Contact forces on a line: energy bounds for AABB and AAABB with masses 1 : 6

Particles on a continuous line, at zero total momentum, have H = Σpᵢ²/2mᵢ − Σgᵢⱼ δ(xᵢ − xⱼ), with ħ = 1, masses m_A = 1 and m_B = 6, and couplings g_AA = 0, g_AB = 1 and g_BB = 1. Like particles are bosons. Bound the bottom E of the spectrum of AABB and AAABB, and test its stability.

Bounds given as decimals are rounded outwards (lower ones down, upper ones up), and decimal values of ε down. Percentages come from the printed numbers.

Pairs. If the kinetic energy is shared out as Σaᵢⱼpᵢⱼ², with pᵢⱼ conjugate to xᵢ − xⱼ, each attractive pair contributes at least −g²/4a. With μ the reduced mass, the naive a = 1/[2μ(N − 1)], for N particles, drops the pairs' overall motion, and Hall and Post's a = (mᵢ + mⱼ)/(2μΣm) does not. Their optimized version also mixes spectators' momenta into each pᵢⱼ (particles are numbered alphabetically). Percentages are gaps to the best upper bound, relative to its size.
For AABB, the attractive pairs AB and BB get a = (7/36, 1/18) and E ≥ 4 × (−9/7) − 9/2 = −135/14 (115%), or a = (7/24, 1/7) and E ≥ 4 × (−6/7) − 7/4 = −145/28 (15%). With p₁₃ = (p₁ − p₃)/2 − (78/193)p₂ − (147/386)p₄ and p₃₄ = (p₃ − p₄)/2, the shares can be a = (0.30575, 0.14929), rounded down, and E ≥ −4.946 (10%).
For AAABB, the attractive pairs AB and BB get a = (7/48, 1/24) and E ≥ 6 × (−12/7) − 6 = −114/7 (171%), or a = (49/180, 2/15) and E ≥ 6 × (−45/49) − 15/8 ≥ −7.386 (23%). With p₁₄ = (p₁ − p₄)/2 − (53/130)(p₂ + p₃) − (151/390)p₅ and p₄₅ = (p₄ − p₅)/2, the shares can be a = (0.30310, 0.14351), rounded down, and E ≥ −6.691 (11%).

Orderings. Cut space into the orderings of the particles, and split each contact's g into shares y and y′ for the two orderings that meet there. In one ordering, give the particles numbers u that step up by y from left to right. Completing the squares |∂ᵢΨ + 2mᵢuᵢΨ|², with Σmu shifted to 0, absorbs those shares and leaves the energy ε = −2[Σmu² − (Σmu)²/Σm], so E ≥ min ε. One choice is y = g/2. Another is Barta's, 2mᵢuᵢ = −∂ᵢ ln ψ for ψ = exp(−Σκᵢⱼ|xᵢ − xⱼ|) with κ = μg, and then ε is ψ's local energy. Mirror images are counted together.
For AABB, κ = 0 (AA), 6/7 (AB) and 3 (BB).
ordering | ε for y = g/2 | 2mu from ψ | its ε
AABB | −24/7 | −12/7, −12/7, −9/7, 33/7 | −69/14
ABAB | −55/7 | −12/7, −3, 0, 33/7 | −57/14
ABBA | −15/4 | −12/7, −3, 3, 12/7 | −435/98
BAAB | −6 | −33/7, 0, 0, 33/7 | −363/98
Halving is limited by ABAB, where u = (0, 1/2, 1, 3/2) and E ≥ −2[16 − 13²/14] = −55/7 (75%). Barta's choice is limited by AABB, and gives E ≥ −69/14 (9.8%).
For AAABB, κ = 0 (AA), 6/7 (AB) and 3 (BB).
ordering | ε for y = g/2 | 2mu from ψ | its ε
AAABB | −21/5 | −12/7, −12/7, −12/7, −3/7, 39/7 | −687/98
AABAB | −142/15 | −12/7, −12/7, −15/7, 0, 39/7 | −579/98
AABBA | −24/5 | −12/7, −12/7, −15/7, 27/7, 12/7 | −591/98
ABAAB | −118/15 | −12/7, −27/7, 0, 0, 39/7 | −519/98
ABABA | −10 | −12/7, −27/7, 0, 27/7, 12/7 | −531/98
BAAAB | −6 | −39/7, 0, 0, 0, 39/7 | −507/98
Halving is limited by ABABA, where u = (0, 1/2, 1, 3/2, 2) and E ≥ −2[20 − 15²/15] = −10 (66%). Barta's choice is limited by AAABB, and gives E ≥ −687/98 (17%).

Best shares. Maximizing min ε, with y + y′ ≥ g at each contact, is a convex problem, whose solution is rounded here. The last column compares its multipliers with the orderings' probabilities in the best one-term trial state, each rounded so that they add up to 1. For AABB:
ordering | y | ε | probability
AABB | 0, 0.685, 0.5 | −4.498 | 0.378 / 0.360
ABAB | 0.567, 0.315, 0.385 | −4.495 | 0.238 / 0.247
ABBA | 0.615, 0.5, 0.615 | −4.493 | 0.345 / 0.349
BAAB | 0.433, 0, 0.433 | −4.500 | 0.039 / 0.044
So E ≥ −4.500, and with six decimals in y, E ≥ −4.4953 (0.13%, 0.06 s).
For AAABB:
ordering | y | ε | probability
AAABB | 0, 0, 0.721, 0.5 | −6.026 | 0.180 / 0.163
AABAB | 0, 0.603, 0.279, 0.417 | −6.016 | 0.143 / 0.140
AABBA | 0, 0.653, 0.5, 0.583 | −6.024 | 0.459 / 0.462
ABAAB | 0.499, 0.397, 0, 0.462 | −6.025 | 0.077 / 0.084
ABABA | 0.538, 0.347, 0.347, 0.538 | −6.023 | 0.130 / 0.138
BAAAB | 0.501, 0, 0, 0.501 | −6.025 | 0.011 / 0.013
So E ≥ −6.026, and with six decimals in y, E ≥ −6.023 (0.18%, 0.03 s).

Upper bounds. The state exp(−Σ c × gap between neighbours) is continuous if each rate c depends only on the two groups that the gap separates, and an ordering then has weight Π1/c, as does its mirror image.
For AABB, ψ has c = 12/7 (A|ABB), 33/7 (B|AAB), 24/7 (AA|BB) and 33/7 (AB|AB), and the weighted mean of its ε gives E ≤ −4.482. Rates (1.7, 4.8, 3.3, 4.8) give −4.4868, and a sum of six such terms gives −4.4894 (0.8 s).
For AAABB, ψ has c = 12/7 (A|AABB), 39/7 (B|AAAB), 24/7 (AA|ABB), 39/7 (AB|AAB) and 36/7 (BB|AAA), and the weighted mean of its ε gives E ≤ −6.001. Rates (1.7, 5.6, 3.4, 5.7, 4.9) give −6.007, and a sum of six such terms gives −6.012 (2.5 s).

Result. The same method bounds the fragments, whose energies are the break-up thresholds. For AABB, −4.4953 ≤ E ≤ −4.4894. The thresholds obey E(ABB) ≥ −2.9863, E(BB) + E(AA) ≥ −1.5000, E(AAB) ≥ −0.8616 and E(AB) + E(AB) ≥ −0.8572, so AABB is stable by at least 1.5. For AAABB, −6.023 ≤ E ≤ −6.012. The thresholds obey E(AABB) ≥ −4.496, E(ABB) + E(AA) ≥ −2.987, E(AAA) + E(BB) ≥ −1.500 and E(AAAB) ≥ −1.299, and the rest are no lower than the last, so AAABB is stable by at least 1.5.